The Neumann gap of a polyomino of 19 squares

· · · · A · · · ·
· · · · B C D E F
· · · G H I · J ·
K L M N · O P Q ·
· R · · · · · S ·

With ∂ψ/∂n = 0 on the boundary of these 19 unit squares, the continuum −∇² has λ₁ = 0. Bound λ₂. Refine the bounds with high-order elements.

Bounds are rounded outwards (lower ones down, upper ones up). Widths come from the printed bounds.

Let m be the mean of ψ on a square. Over adjacent pairs, Σ(m − m′)² ≤ ∫|∇ψ|², and the variance within the squares is at most ∫|∇ψ|²/π². Adding the variances between and within them gives 1/λ₂ ≤ 1/a + 1/π², where a is the gap of the squares' graph Laplacian.

Dropping CI and JQ leaves a tree. Join every pair of squares by its path. By Cauchy–Schwarz, 19/a is at most the largest total length of the paths through one link.

link | smaller side | sizes | each side's summed distances to it | total length
BH | ABCDEFJ | 7, 12 | 15, 35 | 7×12 + 12×15 + 7×35 = 509
GH | GKLMNR | 6, 13 | 14, 37 | 6×13 + 13×14 + 6×37 = 482
GN | KLMNR | 5, 14 | 9, 50 | 5×14 + 14×9 + 5×50 = 446
BC | CDEFJ | 5, 14 | 9, 48 | 5×14 + 14×9 + 5×48 = 436
HI | IOPQS | 5, 14 | 10, 42 | 5×14 + 14×10 + 5×42 = 420
MN | KLMR | 4, 15 | 5, 64 | 4×15 + 15×5 + 4×64 = 391
CD | DEFJ | 4, 15 | 5, 62 | 4×15 + 15×5 + 4×62 = 383
IO | OPQS | 4, 15 | 6, 56 | 4×15 + 15×6 + 4×56 = 374
LM | KLR | 3, 16 | 2, 79 | 3×16 + 16×2 + 3×79 = 317
DE | EFJ | 3, 16 | 2, 77 | 3×16 + 16×2 + 3×77 = 311
OP | PQS | 3, 16 | 3, 71 | 3×16 + 16×3 + 3×71 = 309
PQ | QS | 2, 17 | 1, 87 | 2×17 + 17×1 + 2×87 = 225
QS | S | 1, 18 | 0, 104 | 18 + 104 = 122
KL | K | 1, 18 | 0, 96 | 18 + 96 = 114
LR | R | 1, 18 | 0, 96 | 18 + 96 = 114
EF | F | 1, 18 | 0, 94 | 18 + 94 = 112
EJ | J | 1, 18 | 0, 94 | 18 + 94 = 112
AB | A | 1, 18 | 0, 61 | 18 + 61 = 79

So a ≥ 19/509 and λ₂ ≥ 0.0371. The full Laplacian has the diagonal (1, 3, 3, 2, 3, 1, 2, 3, 3, 2, 1, 3, 2, 2, 2, 2, 3, 1, 1). With 0.0644 taken off it, the pivots are 0.936, 1.87, 2.40, 1.52, 2.28, 0.496, 1.94, 1.71, 1.33, 1.02, 0.936, 1.87, 1.40, 0.413, 0.861, 0.775, −0.728, 0.635, 0.00077. Only Q's is negative, so a > 0.0644 and λ₂ ≥ 0.0639. From above, try a bilinear ψ with these corner values:

  ·   ·   ·   ·  −3  −3   ·   ·   ·   ·
  ·   ·   ·   ·  −3  −3  −7 −10 −12 −12
  ·   ·   ·   6   1  −3  −6 −10 −12 −12
 24  23  19  11   5  −4  −7 −11 −11   ·
 24  23  20  13  10  −7  −8 −11 −12   ·
  ·  22  23   ·   ·   ·   · −12 −12   ·

Summed from A to S, ∫|∇ψ|² = (0 + 64 + 76 + 76 + 24 + 0 + 304 + 292 + 60 + 10 + 6 + 76 + 352 + 204 + 52 + 76 + 4 + 28 + 4)/6 = 854/3, ∫ψ² = (324 + 172 + 850 + 2488 + 4368 + 5184 + 1342 + 142 + 930 + 4360 + 19884 + 16294 + 9106 + 3522 + 1546 + 3118 + 4558 + 17434 + 4972)/36 = 50297/18 and ∫ψ = 2. Without its mean, ψ gives λ₂ ≤ 0.102. On triangles of diameter h, Crouzeix–Raviart elements with Liu's correction, and conforming linear ones, give these lower and upper bounds:

h | edges | lower | upper | width/upper | time
1 | 132 | 0.076 | 0.103 | 26% | 20 ms
1/2 | 492 | 0.0821 | 0.0928 | 12% | 30 ms
1/4 | 1896 | 0.0849 | 0.0892 | 4.8% | 40 ms
1/8 | 7440 | 0.0861 | 0.0878 | 1.9% | 0.3 s (also bounding λ₃ to λ₆)

The finest mesh also proves λ₃ ≥ ρ = 0.319. For a normalized trial state u of energy Λ < ρ and a field σ with div σ = −Λu and σ·n = 0 on the walls, let η² = ∫|σ − ∇u|². Lehmann–Goerisch gives 1/λ₂ ≤ 1/Λ + ρη²/(Λ²(ρ − Λ)).

degree | triangles | η² | lower | upper Λ | width/upper | time
2 | 76 | 0.0034 | 0.0848 | 0.0893 | 5.0% | 10 ms
3 | 388, graded | 4.2×10⁻⁵ | 0.086897 | 0.086955 | 0.067% | 40 ms
4 | 700, graded | 1.2×10⁻⁶ | 0.0869235 | 0.0869252 | 0.0020% | 0.2 s